Where are the electrons of Xe³⁴⁺?

Xe³⁴⁺ (calcium-like xenon) has 20 electrons and a fixed nucleus, with H = Σᵢ(−½∇ᵢ² − 54/rᵢ) + W (continuum, nonrelativistic, atomic units), where W sums 1/rᵢⱼ over 190 pairs. Let n count the electrons within R of the nucleus. Bound ⟨n⟩ in an exact ground state, of energy E, for R = 0.038, 0.16 and 0.42 bohr.

Bounds are rounded outwards (lower ones down, upper ones up). The gap and percentages come from the printed numbers.

The Hartree–Fock determinant [Ar] 3d² ³F gives E ≤ −6378. So for any number t, a lower bound L on H + tn gives, in the ground state, t⟨n⟩ ≥ L − E ≥ L + 6378. Smearing the 20 electrons to Gaussians of width s lowers their repulsion, and their difference from a screening charge (charges q shaped like exp(−r²/a²)) has a positive Coulomb energy. Dropping that square gives Onsager's inequality W ≥ Σᵢu(rᵢ) − D, with u(r) = maxₛ[Σq erf(r/√(a² + s²))/r − 1/(√(2π)s)] and D = ΣΣqq′/√(π(a² + a′²)). That leaves independent electrons, whose lowest levels we add up. At t = 0, (q, a) = (1.9, 0.029), (6.8, 0.085), (11.2, 0.25) gives D ≤ 1050.05 (the unrounded sum of self-energies near 49.7, 217, 200 and cross terms near 162, 95.4, 325). At a few radii, with one term for each Gaussian and the smeared electron's self-energy last, adding the terms as rounded:

r | best s | u(r) | screened charge 54 − ru
0.02 | 0.020 | 55 + 86 + 50 − 20 = 171 | 50.6
0.05 | 0.030 | 34.6 + 77.1 + 49.5 − 13.3 = 147.9 | 46.6
0.1 | 0.046 | 18.8 + 58.2 + 47.3 − 8.7 = 115.6 | 42.4
0.2 | 0.084 | 9.5 + 33.4 + 40.1 − 4.7 = 78.3 | 38.3
0.5 | 0.21 | 3.80 + 13.58 + 21.72 − 1.90 = 37.20 | 35.4

Lower bounds on the filled levels of −½∇² − 54/r + u are 1s² −1293.00, 2s² −252.58, 2p⁶ −243.30, 3s² −92.95, 3p⁶ −89.22, 3d² −82.83, so E ≥ −5437.84 − 1050.05 ≥ −6488. That gap, 110 or 1.7% of the upper bound's size, gets divided by t, so t can't be small, while a large t distorts the atom.

The term tn is a barrier of radius R for t > 0, which bounds the count from below, and a well for t < 0, which bounds it from above. The screening is refitted each time. The table has the best t tried from a round series, and, if that gives information, a smaller and a larger one.

R | t | L | count
0.038 | 200 | −6101 | ≥ 1.3
0.038 | 500 | −5570 | ≥ 1.6
0.038 | 1000 | −4842 | ≥ 1.5
0.038 | −200 | −6904 | ≤ 2.7
0.038 | −500 | −7586 | ≤ 2.5
0.038 | −1000 | −8946 | ≤ 2.6
0.16 | 70 | −5801 | ≥ 8.2
0.16 | 150 | −5087 | ≥ 8.6
0.16 | 300 | −4349 | ≥ 6.7
0.16 | −30 | −6800 | ≤ 14.1
0.16 | −70 | −7261 | ≤ 12.7
0.16 | −150 | −8404 | ≤ 13.6
0.42 | 20 | −6111 | ≥ 13.3
0.42 | 50 | −5598 | ≥ 15.6
0.42 | 100 | −4987 | ≥ 13.9
0.42 | −700 | −20415 | ≤ 20.1 (no information)

For the barrier of height 500 and radius 0.038, (q, a) = (1.7, 0.031), (7, 0.091), (11.2, 0.26) gives D ≤ 987.36 and, per electron, the lower bounds 1s² −944.71, 2p⁶ −229.72, 2s² −228.25, 3s² −87.64, 3p⁶ −85.76, 3d² −83.86, so H + tn ≥ −4581.80 − 987.36 ≥ −5570. Hence ⟨n⟩ ≥ (−5570 + 6378)/500 ≥ 1.6.

For the well of depth 500 and radius 0.038, (q, a) = (2.2, 0.027), (6.6, 0.077), (11.1, 0.24) gives D ≤ 1144.87 and, per electron, the lower bounds 1s² −1680.12, 2p⁶ −269.39, 2s² −268.19, 3s² −96.24, 3p⁶ −95.40, 3d² −81.61, so H + tn ≥ −6441.06 − 1144.87 ≥ −7586. Hence ⟨n⟩ ≤ (−7586 + 6378)/(−500) ≤ 2.5.

Taking the best rows, and that the count lies between 0 and 20:

R | subshells with ⟨r⟩ < R | determinant's count | certified count | enclosed charge 54 − ⟨n⟩
0.038 | 1s | 2.0 | 1.6 to 2.5 | 51.5 to 52.4
0.16 | 1s 2s 2p | 10.1 | 8.6 to 12.7 | 41.3 to 45.4
0.42 | 1s 2s 2p 3s 3p 3d | 19.1 | 15.6 to 20.0 | 34.0 to 38.4

The intervals span 45%, 41% and 23% of the determinant's counts. On average at most 4.4 electrons lie beyond 0.42 bohr.